Temple's bound for H₆⁵⁺ as a piece of the body-centred cubic lattice

Nuclei 1–6, each of charge 1, are fixed at (0,1,1), (1,0,0), (1,0,2), (2,1,1), (3,0,2) and (3,2,2), in units of 3/√3. An electron in ℝ³, at distances r₁, …, r₆ from them, has H = −½Δ − 1/r₁ − … − 1/r₆ in atomic units. We enclose its ground energy E from a trial function's mean ⟨H⟩ and variance σ².

Bounds are rounded outwards (lower ones down, upper ones up), and gaps come from the printed numbers. Each basis's ⟨H⟩ and Eckart's numerator are rounded up, and ρ and Eckart's denominator down.

The point group is C₁, and no two sites are equivalent. The distances, which the sums use unrounded, are
site | to 1 | to 2 | to 3 | to 4 | to 5 | to 6 | others' charge/distance, summed | ⟨H⟩ in its 1s orbital
1 | 0 | 3 | 3 | 3.46 | 5.74 | 5.74 | 1.30 | −1.80
2 | 3 | 0 | 3.46 | 3 | 4.90 | 6 | 1.33 | −1.82
3 | 3 | 3.46 | 0 | 3 | 3.46 | 4.90 | 1.45 | −1.94
4 | 3.46 | 3 | 3 | 0 | 3 | 3 | 1.62 | −2.11
5 | 5.74 | 4.90 | 3.46 | 3 | 0 | 3.46 | 1.29 | −1.78
6 | 5.74 | 6 | 4.90 | 3 | 3.46 | 0 | 1.17 | −1.66

If ρ is at most the next level, then ⟨(H−E)(H−ρ)⟩ ≥ 0, so E ≥ ⟨H⟩ − σ²/(ρ − ⟨H⟩) once ⟨H⟩ < ρ. Birman–Schwinger with N Sturmian shells on each of the 6 sites and a bounded tail certifies these floors under the first three levels:
N | lowest | second | third | time
2 | −3.58 | −3.57 | −3.56 | 80 ms
4 | −2.34 | −2.18 | −2.11 | 0.1 s
6 | −2.24 | −1.98 | −1.90 | 0.6 s
8 | −2.223 | −1.947 | −1.859 | 3.0 s
So take ρ = −1.95.

As a first trial function u, add up
2e^(−0.8r₁²);
3e^(−0.8r₂²);
e^(−0.1r₃²) + 4e^(−0.8r₃²);
3e^(−0.1r₄²) + 10e^(−0.8r₄²);
2e^(−0.8r₅²);
e^(−0.8r₆²).
With T = −½Δ and V = T − H, normalized u has ⟨T⟩ = 0.342, ⟨V⟩ = 2.436, ‖Tu‖² = 0.481, 2⟨Tu,Vu⟩ = 2.415 and ⟨V²⟩ = 6.697. So ⟨H⟩ is in [−2.095, −2.094] and σ² = ‖Hu‖² − ⟨H⟩² ≈ 0.481 − 2.415 + 6.697 − 4.387, from unrounded integrals, is at most 0.376, which gives E ≥ −2.095 − 0.376/0.144 ≥ −4.71.

Now give each site Gaussians with exponents 0.02×2.5ʲ, j = 0–31 for s, 1–10 for p, 1–6 for d and 2–4 for f; the interval integrals take 45 s. Temple uses the Ritz vector, and Lehmann's bound is Temple's maximized over the basis, which grows in j or in angular momentum, whichever gives the smaller σ². The split is the percentage of σ² within 0.12 of a site, from 0.12 to 1.2, and beyond 1.2 (uncertified).
basis | size | ⟨H⟩ | σ² ≤ | split | Temple | Lehmann | its gap/(−E)
s, j≤3 | 24 | −2.128 | 0.315 | 32/51/17 | −3.90 | −3.78 | 75%
s, j≤6 | 42 | −2.176 | 0.242 | 71/17/12 | −3.25 | −3.08 | 41%
s, j≤10 | 66 | −2.178 | 0.0863 | 49/18/33 | −2.56 | −2.51 | 15%
sp, j≤10 | 246 | −2.211 | 0.0406 | 91/3/6 | −2.37 | −2.36 | 6.7%
sp, j≤15 | 276 | −2.2119 | 0.00722 | 54/12/34 | −2.240 | −2.238 | 1.2%
sp, j≤20 | 306 | −2.2119 | 0.00390 | 14/23/63 | −2.227 | −2.225 | 0.59%
spd, j≤20 | 486 | −2.21320 | 0.000700 | 57/11/32 | −2.2159 | −2.2157 | 0.11%
spd, j≤25 | 516 | −2.21320 | 0.000351 | 13/22/65 | −2.2146 | −2.2143 | 0.050%
spdf, j≤25 | 642 | −2.213268 | 7.54×10⁻⁵ | 56/15/29 | −2.21356 | −2.21352 | 0.011%
spdf, j≤31 | 678 | −2.213268 | 3.81×10⁻⁵ | 13/30/57 | −2.21342 | −2.21338 | 0.0051%
In the last row Temple's bound is 3.81×10⁻⁵/0.263 ≈ 0.00014 under ⟨H⟩, and beats the Sturmian floor −2.223.

Raising the top exponent from 191 to 18626 divides σ² by 5.6 and lifts Temple's bound by 0.13, while the unrounded ⟨H⟩ moves by 8×10⁻⁶. A missing cusp costs variance in proportion to (charge × ψ)² at the site. The best ψ has |ψ| = 0.12 at {1}, |ψ| = 0.14 at {2}, |ψ| = 0.23 at {3}, |ψ| = 0.44 at {4}, |ψ| = 0.11 at {5} and |ψ| = 0.057 at {6}, which, counting every site, predicts shares of 5%, 7%, 18%, 65%, 4% and 1%; within 0.12 of the sites, the row sp, j≤10 has 5%, 7%, 18%, 65%, 4% and 1% (rounded to total 100%).

Leaving out some of the 678 functions moves the two unrounded bounds as follows:
left out | ⟨H⟩ rises by | Lehmann falls by
j>10 | 7.2×10⁻⁶ | 0.13
exponents up to 0.05 | 2.1×10⁻⁷ | 3.6×10⁻⁶
p | 0.0014 | 0.020
d | 0.00070 | 0.0065
f | 6.3×10⁻⁵ | 0.00078
those on {1} | 0.0024 | 0.0039
those on {2} | 0.0032 | 0.0071
those on {3} | 0.0087 | 0.014
those on {4} | 0.030 | 0.058
those on {5} | 0.0021 | 0.0048
those on {6} | 0.00060 | 0.0021

The second level's floor from N = 2, −3.57, is under E itself and can't serve as ρ. With ρ = −2.18 from N = 4, Temple's last gap would be 0.0011 in place of 0.00014. Lehmann's method with two levels under ρ = −1.86 gives E ≥ −2.21335. Its floor for the second level, with the second Ritz value, puts that level in [−1.92908, −1.92859], which is [0.28418, 0.28476] above E. By Eckart's inequality, at most (⟨H⟩ − E)/(ρ − E) ≤ 8.2×10⁻⁵/0.263 ≤ 0.00032 of the last Ritz vector's squared norm lies outside the true state. Altogether −2.21335 ≤ E ≤ −2.213268.